Sturmian bounds for LiH₅⁷⁺ as a piece of the simple cubic lattice

Nuclei 1–6, of charges 1, 1, 1, 1, 1, 3, are fixed at (0,0,1), (0,1,1), (1,0,1), (1,1,0), (1,1,1) and (2,1,1), in units of 0.8. An electron in ℝ³, at distances r₁, …, r₆ from them, has H = −½Δ − 1/r₁ − … − 1/r₅ − 3/r₆ in atomic units. We enclose its ground energy E.

Bounds are rounded outwards (lower ones down, upper ones up), and the ratios Mv/v up for E's lower bound and down for its upper one. Gaps and percentages of −E come from the printed bounds.

The point group is C₁, and no two sites are equivalent. The table gives the distances Rᵢⱼ, the potential of the other charges Zⱼ, and ⟨H⟩ (rounded up) in each nucleus's own 1s orbital. Distances, overlaps and matrices are shown rounded, but used unrounded.
site | to 1 | to 2 | to 3 | to 4 | to 5 | to 6 | Σ Zⱼ/Rᵢⱼ | 1s energy
1 | 0 | 0.8 | 0.8 | 1.39 | 1.13 | 1.79 | 5.78 | −4.93
2 | 0.8 | 0 | 1.13 | 1.13 | 0.8 | 1.6 | 6.14 | −5.14
3 | 0.8 | 1.13 | 0 | 1.13 | 0.8 | 1.13 | 6.92 | −5.53
4 | 1.39 | 1.13 | 1.13 | 0 | 0.8 | 1.13 | 6.39 | −5.34
5 | 1.13 | 0.8 | 0.8 | 0.8 | 0 | 0.8 | 8.38 | −5.96
6 | 1.79 | 1.6 | 1.13 | 1.13 | 0.8 | 0 | 4.20 | −8.65
Site 6 gives E ≤ −8.65, and merging all 8 units of charge gives E ≥ −32.

In the inner product of −½Δ + k²/2, k/rᵢ = Σₙ Pᵢₙ/n, where Pᵢₙ projects on the n² Sturmians of shell n about site i (hydrogen orbitals, all with exponent k). So H ≥ −k²/2 exactly when K = Σ ZᵢPᵢₙ/n is at most k (Birman–Schwinger). Past shell N, replacing 1/n by 1/(N+1) raises K and gives a lower bound on E, while replacing it by 0 gives an upper bound. As Σₙ Pᵢₙ = 1, either leaves a finite matrix.

For N = 1, K ≤ 4 + ½Σ ZᵢPᵢ₁, and that sum's nonzero eigenvalues are those of Mᵢⱼ = S(Rᵢⱼ)Zⱼ, with the overlap S(R) = (1+kR)e^(−kR). For a positive v, the top one lies between the least and greatest (Mv)ᵢ/vᵢ (Collatz–Wielandt). At k = 5.6, S(0.8) = 0.062, S(1.13) = 0.013, S(1.39) = 0.0037, S(1.6) = 0.0013 and the rest are under 0.0005. Here are M and a v:
M | 1 | 2 | 3 | 4 | 5 | 6 | v | Mv/v
1 | 1 | 0.062 | 0.062 | 0.004 | 0.013 | 0.001 | 1 | 1.143
2 | 0.062 | 1 | 0.013 | 0.013 | 0.062 | 0.004 | 1 | 1.155
3 | 0.062 | 0.013 | 1 | 0.013 | 0.062 | 0.039 | 1 | 1.190
4 | 0.004 | 0.013 | 0.013 | 1 | 0.062 | 0.039 | 1 | 1.131
5 | 0.013 | 0.062 | 0.062 | 0.062 | 1 | 0.186 | 1 | 1.386
6 | <0.001 | 0.001 | 0.013 | 0.013 | 0.062 | 3 | 1 | 3.090
So K ≤ 4 + 3.090/2 ≤ 5.6, and E ≥ −15.68.
For the upper bound, K ≥ Σ ZᵢPᵢ₁. At k = 3.15, S(0.8) = 0.283, S(1.13) = 0.129, S(1.39) = 0.068, S(1.6) = 0.039 and S(1.79) = 0.024. Here are M and a v:
M | 1 | 2 | 3 | 4 | 5 | 6 | v | Mv/v
1 | 1 | 0.283 | 0.283 | 0.068 | 0.129 | 0.071 | 0 | –
2 | 0.283 | 1 | 0.129 | 0.129 | 0.283 | 0.117 | 0 | –
3 | 0.283 | 0.129 | 1 | 0.129 | 0.283 | 0.388 | 1 | 3.635
4 | 0.068 | 0.129 | 0.129 | 1 | 0.283 | 0.388 | 1 | 3.635
5 | 0.129 | 0.283 | 0.283 | 0.283 | 1 | 0.850 | 2 | 3.407
6 | 0.024 | 0.039 | 0.129 | 0.129 | 0.283 | 3 | 5 | 3.165
So K reaches 3.165 ≥ 3.15, and E ≤ −4.96125.

More shells, with k tuned, give these bounds in interval arithmetic.
N | functions | tail 8/(N+1) | lower | upper | gap/(−E) | time
1 | 6 | 4 | −15.2 | −5.1 | 113% | 80 ms
2 | 30 | 8/3 | −11.2 | −6.6 | 51% | 60 ms
3 | 84 | 2 | −9.82 | −7.96 | 21% | 80 ms
4 | 180 | 8/5 | −9.39 | −8.51 | 9.8% | 0.1 s
6 | 546 | 8/7 | −9.15 | −8.85 | 3.3% | 0.6 s
8 | 1224 | 8/9 | −9.09 | −8.94 | 1.7% | 2.8 s
9 | 1710 | 4/5 | −9.07 | −8.96 | 1.2% | 5.9 s
From N = 6 to 9 the gap falls like N^−2.5. The upper bound passes site 6's −8.65 by N = 6. An uncertified Ritz calculation in 303 Gaussians gives −9.03.

A cut only misprices the weight beyond it. Here, uncertified, are the N = 9 trial state's weights ⟨Pᵢₙ⟩ in percent, the Gaussians' ⟨1/rᵢ⟩ = −∂E/∂Zᵢ, and the same derivative of the N = 2 lower bound.
site | n=1 | 2 | 3 | 4 | 5 | 6 | n>6 | ⟨1/rᵢ⟩ | at N=2
1 | 0.7 | 4.5 | 14.3 | 24.3 | 22.4 | 11.5 | 22.3 | 0.668 | 1.48
2 | 1.5 | 7.9 | 20.7 | 26.9 | 17.8 | 7.6 | 17.6 | 0.763 | 1.49
3 | 6.0 | 21.6 | 34.2 | 19.9 | 6.0 | 3.8 | 8.5 | 1.07 | 1.53
4 | 4.9 | 20.9 | 35.5 | 20.4 | 6.0 | 3.8 | 8.5 | 1.04 | 1.53
5 | 22.5 | 38.1 | 24.1 | 5.9 | 3.4 | 1.6 | 4.4 | 1.56 | 1.71
6 | 72.4 | 19.3 | 6.5 | 1.4 | 0.2 | 0.1 | 0.1 | 2.65 | 4.41
So ⟨−½Δ⟩ ≈ −9.028 + 0.668 + 0.763 + 1.07 + 1.04 + 1.56 + 3×2.65 ≈ 4.0. Cutting only some sites from 6 shells to 2 drops the lower bound from −9.147 to −9.579 for {1} (4.8% of −E), −9.521 for {2} (4.2%), −9.365 for {4} (2.4%), −9.364 for {3} (2.4%), −9.258 for {5} (1.2%) and −9.163 for {6} (0.18%).

Taking one nucleus away, with the others fixed, releases its repulsion less the rise in E:
removed | N | new E | repulsion lost | net energy released
1 | 10 | [−8.404, −8.341] | [5.78, 5.79] | [5.05, 5.24]
2 | 8 | [−8.34, −8.21] | [6.14, 6.15] | [5.28, 5.53]
3 | 8 | [−8.07, −7.92] | [6.91, 6.92] | [5.76, 6.03]
4 | 10 | [−8.062, −7.980] | [6.39, 6.40] | [5.30, 5.51]
5 | 8 | [−7.65, −7.48] | [8.38, 8.39] | [6.79, 7.08]
6 | 10 | [−4.9166, −4.9129] | [12.60, 12.61] | [8.44, 8.57]
Losing nucleus 6 provably releases most among these.